The head of the 2 ← 0 band of ⁷¹Ga²⁷Al

For the ³Σ⁻ state of ⁷¹Ga²⁷Al, with electron spin ignored, let ρ = r/(2.457 Å) > 0 be the scaled bond length and z = 1 − 1/ρ. At rotational quantum number J, in cm⁻¹,

H_J = 0.1429(−d²/dρ² + J(J + 1)/ρ²) + V, V = 150500z² − 166000z³ − 216000z⁴ − 568000z⁵ + 5400000z⁶.

The constant B = 0.1429 belongs to the reduced mass 19.546 u. V was fitted to CCSD(T)/def2-TZVPP energies from 2.20 to 2.94 Å (rms error 1 cm⁻¹ about its unrounded minimum) and made to keep a single well outside that range; the rounded numbers define H_J.

Its eigenvalues are E(v, J), v = 0, 1, …. The R branch has lines R(J) = E(2, J + 1) − E(0, J). Find a J at which they stop rising and turn back, and prove it. All claims are about this model, not about experiment.

Bounds, including derived ones, are rounded outwards (lower ones down, upper ones up). Widths come from the rounded bounds, not all of which are printed.

An uncertified grid solution has rotational constants B₀ = 0.142457 and B₂ = 0.140656. With m = J + 1 the lines are then near 577.44 + 0.283113m − 0.001801m², highest at J ≈ 77.6. The centrifugal term −4Dm³, with D = 0.1429²/150500 = 1.36×10⁻⁷, moves this to 75.0, and the grid's own lines peak at J = 74. A proof needs opposite signs for

R(74) − R(73) = E(2, 75) − E(2, 74) − E(0, 74) + E(0, 73),
R(75) − R(74) = E(2, 76) − E(2, 75) − E(0, 75) + E(0, 74).

Upper bounds alone decide neither. Sharp lower bounds up to v = 2 need a rough one on v = 3. Sturm's theorem gives V ≥ 107400z² on z < 1. This Kratzer potential has the exact levels 107400·(1 − g/n²), with g = 107400/0.1429 = 751574.528 and n = v + ½ + √(g + (J + ½)²). Hence E(3, 73) ≥ 1619.2 (n = 873.544124), E(3, 74) ≥ 1639.8 (n = 873.629173), E(3, 75) ≥ 1660.7 (n = 873.715363) and E(3, 76) ≥ 1681.8 (n = 873.802693).

At J = 75, the 3 functions ρ^(1011 + k) exp(−1000ρ), k = 0, 1, 2, have Ritz values θ = 953.839, 1239.038, 1521.183, rounded up. The residuals (H − θᵢ)φᵢ of the Ritz vectors have the Gram matrix

G ≈ [21.007, −4.0555, 4.6013; −4.0555, 85.892, −12.136; 4.6013, −12.136, 212.18].

The distances to 1660.7 are d = 706.86, 421.66, 139.52. Lehmann's lower bounds are the eigenvalues of the matrix form of Temple's formula,

θᵢδᵢⱼ − Gᵢⱼ/√(dᵢdⱼ) ≈ [953.809, 0.007, −0.015; 0.007, 1238.834, 0.050; −0.015, 0.050, 1519.662],

namely E(0, 75) ≥ 953.808, E(1, 75) ≥ 1238.833 and E(2, 75) ≥ 1519.661.

The table's first two rows take their upper bounds from ρ^1011 to ρ^1013, times exp(−1000ρ), and each later row adds one power at either end. Widths of enclosures are relative to 2B = 0.2858, the spacing of lines near the band's origin. Bounds that are not printed are kept to 7 decimals. Lehmann's times leave out optimizing the Kratzer potential and the exponents.

lower bounds | width of E(0, 75) | width of E(2, 75) | R(74) − R(73) | R(75) − R(74) | time
Kratzer | 8050% | 36000% | [−126, 126] | [−126, 126] | 200 ms
Lehmann, 3 functions | 11% | 533% | [−1.6, 1.6] | [−1.6, 1.6] | 20 ms
Lehmann, 5 functions | 0.0051% | 525% | [−1.5, 1.6] | [−1.6, 1.5] | 20 ms
Lehmann, 7 functions | 7.0×10⁻⁵% | 0.73% | [0.0003, 0.0045] | [−0.0038, 0.0005] | 30 ms
Lehmann, 9 functions | 3.5×10⁻⁵% | 0.038% | [0.00227, 0.00248] | [−0.00173, −0.00149] | 40 ms
Lehmann, 11 functions | 3.5×10⁻⁵% | 0.00059% | [0.0023770, 0.0023805] | [−0.0016107, −0.0016070] | 40 ms

Both signs are first decided with 9 functions. The last row gives

J | E(0, J) | E(2, J + 1) | R(J)
73 | [911.8131466, 911.8131467] | [1500.0604908, 1500.0604924] | [588.2473441, 588.2473458]
74 | [932.6758855, 932.6758856] | [1520.9256084, 1520.9256101] | [588.2497228, 588.2497246]
75 | [953.8144511, 953.8144512] | [1542.0625651, 1542.0625669] | [588.2481139, 588.2481158]

So the R branch of ⁷¹Ga²⁷Al turns back at J = 74, about 10.8 cm⁻¹ above the band's origin. The rigid estimate 77.6 is 4 lines too late, and the corrected one, 75.0, is 1 line too late.

Gaps and ratios use the printed bounds unless stated. Intermediate decimals and uncertified values are each rounded from full precision, but the formula for the lines and both estimates of J use the printed constants.